Ising chain, with J₁, J₃, J₄, K, L and h

An infinite chain has spins σ = ±1. The energy is the sum over i of w = J₁σᵢ₋₁σᵢ + J₃σᵢ₋₃σᵢ + J₄σᵢ₋₄σᵢ + Kσᵢ₋₂σᵢ₋₁σᵢ + Lσᵢ₋₄σᵢ₋₂σᵢ − hσᵢ. Bound the least energy per site, E₀, over all sequences, for (J₁, J₃, J₄, K, L, h) = (−1, 2, 1, 2, 2, 2), (−2, 1, 2, 2, −1, 3) and (6, 2, 1, −2, 2, 17).

A sequence is a walk v → v′ on 16 states, the last four symbols, and w(x) is the cost of appending x. For any function u, u(v′) − u(v) telescopes, so E₀ ≥ min [w + u(v′) − u(v)] over all steps. Any cycle's mean cost is an upper bound, and the best u reaches the minimum mean cycle.

For (−1, 2, 1, 2, 2, 2), no step is cheaper than appending + to +−−+, so E₀ ≥ −1 − 2 + 1 − 2 − 2 − 2 = −8. Let fₖ(v) = min [w + fₖ₋₁(v′)], with f₀ = 0, be the least cost of k steps from v.

v | w(+) | w(−) | f₁ | f₂ | f₃ | f₄ | f₅ | f₆
++++ | 4 | −4 | −4 | −6 | −8 | −12 | −18 | −22
+++− | 2 | −2 | −2 | −4 | −8 | −14 | −18 | −20
++−+ | −4 | 4 | −4 | −4 | −8 | −12 | −12 | −16
++−− | 2 | −2 | −2 | −6 | −12 | −16 | −18 | −22
+−++ | 0 | 0 | 0 | −4 | −8 | −8 | −12 | −16
+−+− | −2 | 2 | −2 | −4 | −4 | −10 | −16 | −18
+−−+ | −8 | 8 | −8 | −14 | −16 | −20 | −22 | −24
+−−− | −2 | 2 | −2 | −8 | −14 | −16 | −20 | −22
−+++ | −2 | 2 | −2 | −6 | −8 | −10 | −14 | −20
−++− | −4 | 4 | −4 | −8 | −8 | −12 | −16 | −16
−+−+ | −2 | 2 | −2 | −2 | −6 | −10 | −10 | −14
−+−− | 4 | −4 | −4 | −6 | −12 | −18 | −20 | −24
−−++ | −6 | 6 | −6 | −8 | −12 | −14 | −16 | −20
−−+− | −8 | 8 | −8 | −10 | −10 | −14 | −18 | −18
−−−+ | −6 | 6 | −6 | −12 | −14 | −18 | −20 | −22
−−−− | 0 | 0 | 0 | −6 | −12 | −14 | −18 | −20

Cutting the walk into free pieces of k steps gives E₀ ≥ min fₖ/k = −8, −7, −16/3, −5, −22/5, −4. Karp's algorithm finds the cycle (++++−−−), which gives E₀ ≤ −24/7, leaving gaps of 45%, 35%, 19%, 16%, 9.6%, 5.7%. Gaps are relative to the full range of the energy per site, from the minimum to the maximum mean cycle, 212/21. Take u = min [fₖ + (24/7)k] over k = 0 to 6. Then no excess Δ = w + u(v′) − u(v) + 24/7 is negative:

v | u | Δ(+) | Δ(−)
++++ | −10/7 | 52/7 | 0
+++− | −6/7 | 40/7 | 0
++−+ | −4/7 | 0 | 8
++−− | −16/7 | 4/7 | 0
+−++ | 0 | 24/7 | 16/7
+−+− | 0 | 10/7 | 8/7
+−−+ | −50/7 | 0 | 14
+−−− | −26/7 | 0 | 52/7
−+++ | 0 | 0 | 32/7
−++− | −8/7 | 0 | 44/7
−+−+ | 0 | 10/7 | 38/7
−+−− | −30/7 | 32/7 | 0
−−++ | −18/7 | 0 | 76/7
−−+− | −32/7 | 0 | 82/7
−−−+ | −36/7 | 0 | 10
−−−− | −12/7 | 0 | 24/7

Δ vanishes along +−−− → −−−+ → −−++ → −+++ → ++++ → +++− → ++−− → +−−−, which repeats (++++−−−), so E₀ = (3J₁ − 5J₃ − 5J₄ + K − 3L − h)/7 = −24/7. No other cycle ties. A cheapest fault, …(++++−−−) ++++−−++++−−− (++++−−−)…, pays 4/7 on ++−− → +−−+. Now vary L alone. As E₀ is concave, certificates at the crossings and limits (not shown) prove the whole table.

a ground state | E₀ | range
(+++−+−) | (3L − 4)/3 | L ≤ −13/6
(+++−−−−) | (3L − 18)/7 | −13/6 ≤ L ≤ −2/9
(+++−−−) | −8/3 | −2/9 ≤ L ≤ 2/9
(++++−−−) | (−18 − 3L)/7 | 2/9 ≤ L ≤ 13/6
(++++−−) | (−4 − 3L)/3 | L ≥ 13/6

For (−2, 1, 2, 2, −1, 3), no step is cheaper than appending + to −−−+, so E₀ ≥ −2 − 1 − 2 − 2 − 1 − 3 = −11.

v | w(+) | w(−) | f₁ | f₂ | f₃ | f₄ | f₅ | f₆ | f₇
++++ | −1 | 1 | −1 | −2 | −3 | −6 | −11 | −20 | −25
+++− | −1 | 1 | −1 | −4 | −7 | −12 | −21 | −26 | −29
++−+ | −3 | 3 | −3 | −6 | −9 | −12 | −15 | −16 | −19
++−− | 5 | −5 | −5 | −8 | −13 | −22 | −27 | −30 | −31
+−++ | −3 | 3 | −3 | −6 | −7 | −8 | −9 | −16 | −21
+−+− | −3 | 3 | −3 | −12 | −15 | −18 | −19 | −20 | −21
+−−+ | −5 | 5 | −5 | −10 | −13 | −14 | −15 | −16 | −19
+−−− | 3 | −3 | −3 | −8 | −17 | −22 | −25 | −26 | −27
−+++ | −3 | 3 | −3 | −4 | −5 | −6 | −9 | −18 | −23
−++− | −3 | 3 | −3 | −6 | −9 | −12 | −19 | −24 | −27
−+−+ | −9 | 9 | −9 | −12 | −15 | −16 | −17 | −18 | −25
−+−− | −1 | 1 | −1 | −6 | −11 | −16 | −21 | −24 | −25
−−++ | −5 | 5 | −5 | −8 | −9 | −10 | −11 | −14 | −23
−−+− | −5 | 5 | −5 | −14 | −17 | −20 | −21 | −22 | −23
−−−+ | −11 | 11 | −11 | −16 | −19 | −20 | −21 | −22 | −25
−−−− | −3 | 3 | −3 | −14 | −19 | −22 | −23 | −24 | −25

So E₀ ≥ min fₖ/k = −11, −8, −19/3, −11/2, −27/5, −5, −31/7. Karp's algorithm finds the cycle (++++−−−−), which gives E₀ ≤ −7/2, leaving gaps of 88%, 53%, 33%, 24%, 22%, 18%, 11%. Gaps are relative to the full range, 17/2. Take u = min [fₖ + (7/2)k] over k = 0 to 7. Then no excess Δ = w + u(v′) − u(v) + 7/2 is negative:

v | u | Δ(+) | Δ(−)
++++ | −1/2 | 5/2 | 0
+++− | −5 | 15/2 | 0
++−+ | 0 | 1/2 | 3/2
++−− | −19/2 | 15 | 0
+−++ | 0 | 1/2 | 7/2
+−+− | −5 | 0 | 8
+−−+ | −3 | 0 | 9/2
+−−− | −8 | 11/2 | 0
−+++ | 0 | 0 | 3/2
−++− | −3 | 7/2 | 0
−+−+ | −11/2 | 0 | 13
−+−− | −7/2 | 3 | 0
−−++ | −3/2 | 0 | 7
−−+− | −7 | 0 | 12
−−−+ | −9 | 0 | 33/2
−−−− | −17/2 | 0 | 13/2

Δ vanishes along −−−− → −−−+ → −−++ → −+++ → ++++ → +++− → ++−− → +−−− → −−−−, which repeats (++++−−−−), so E₀ = (J₁ − J₃ − 2J₄)/2 = −7/2. No other cycle ties. A cheapest fault, …(++++−−−−) +++−−−− (++++−−−−)…, pays 3/2 on −+++ → +++−. Now vary L alone.

a ground state | E₀ | range
(++−−−−) | (3L − 4)/3 | L ≤ −8/3
(+++−−−−) | (3L − 20)/7 | −8/3 ≤ L ≤ −3/2
(++++−−−−) | −7/2 | −3/2 ≤ L ≤ 5/6
(++++−−−) | (−22 − 3L)/7 | 5/6 ≤ L ≤ 2
(++−) | −2 − L | L ≥ 2

For (6, 2, 1, −2, 2, 17), no step is cheaper than appending + to +−−−, so E₀ ≥ −6 − 2 + 1 − 2 − 2 − 17 = −28.

v | w(+) | w(−) | f₁ | f₂ | f₃ | f₄
++++ | −8 | 8 | −8 | −16 | −24 | −32
+++− | −16 | 16 | −16 | −24 | −36 | −50
++−+ | −8 | 8 | −8 | −20 | −34 | −42
++−− | −24 | 24 | −24 | −36 | −54 | −68
+−++ | −12 | 12 | −12 | −26 | −34 | −42
+−+− | −20 | 20 | −20 | −26 | −38 | −52
+−−+ | −12 | 12 | −12 | −30 | −44 | −52
+−−− | −28 | 28 | −28 | −38 | −56 | −70
−+++ | −14 | 14 | −14 | −22 | −30 | −38
−++− | −22 | 22 | −22 | −30 | −42 | −56
−+−+ | −6 | 6 | −6 | −18 | −32 | −40
−+−− | −22 | 22 | −22 | −34 | −52 | −66
−−++ | −18 | 18 | −18 | −32 | −40 | −48
−−+− | −26 | 26 | −26 | −32 | −44 | −58
−−−+ | −10 | 10 | −10 | −28 | −42 | −50
−−−− | −26 | 26 | −26 | −36 | −54 | −68

So E₀ ≥ min fₖ/k = −28, −19, −56/3, −35/2. Karp's algorithm finds the cycle (++++−), which gives E₀ ≤ −42/5, leaving gaps of 57%, 31%, 30%, 26%. Gaps are relative to the full range, 172/5. Take u = min [fₖ + (42/5)k] over k = 0 to 4. Then no excess Δ = w + u(v′) − u(v) + 42/5 is negative:

v | u | Δ(+) | Δ(−)
++++ | 0 | 2/5 | 0
+++− | −82/5 | 0 | 32/5
++−+ | −44/5 | 0 | 34/5
++−− | −172/5 | 0 | 152/5
+−++ | −46/5 | 0 | 36/5
+−+− | −92/5 | 0 | 72/5
+−−+ | −94/5 | 0 | 74/5
+−−− | −182/5 | 0 | 192/5
−+++ | −28/5 | 0 | 58/5
−++− | −112/5 | 0 | 92/5
−+−+ | −34/5 | 0 | 14/5
−+−− | −162/5 | 0 | 132/5
−−++ | −76/5 | 0 | 96/5
−−+− | −122/5 | 0 | 132/5
−−−+ | −84/5 | 0 | 54/5
−−−− | −172/5 | 0 | 172/5

Δ vanishes along +++− → ++−+ → +−++ → −+++ → ++++ → +++−, which repeats (++++−), so E₀ = (J₁ + J₃ + J₄ − K − L − 3h)/5 = −42/5. No other cycle ties. A cheapest fault, …(++++−) +++++− (++++−)…, pays 2/5 on ++++ → ++++. Now vary h ≥ 0 alone.

a ground state | E₀ | range
(+−) | −7 | 0 ≤ h ≤ 44/3
(++++−) | (9 − 3h)/5 | 44/3 ≤ h ≤ 18
(+) | 9 − h | h ≥ 18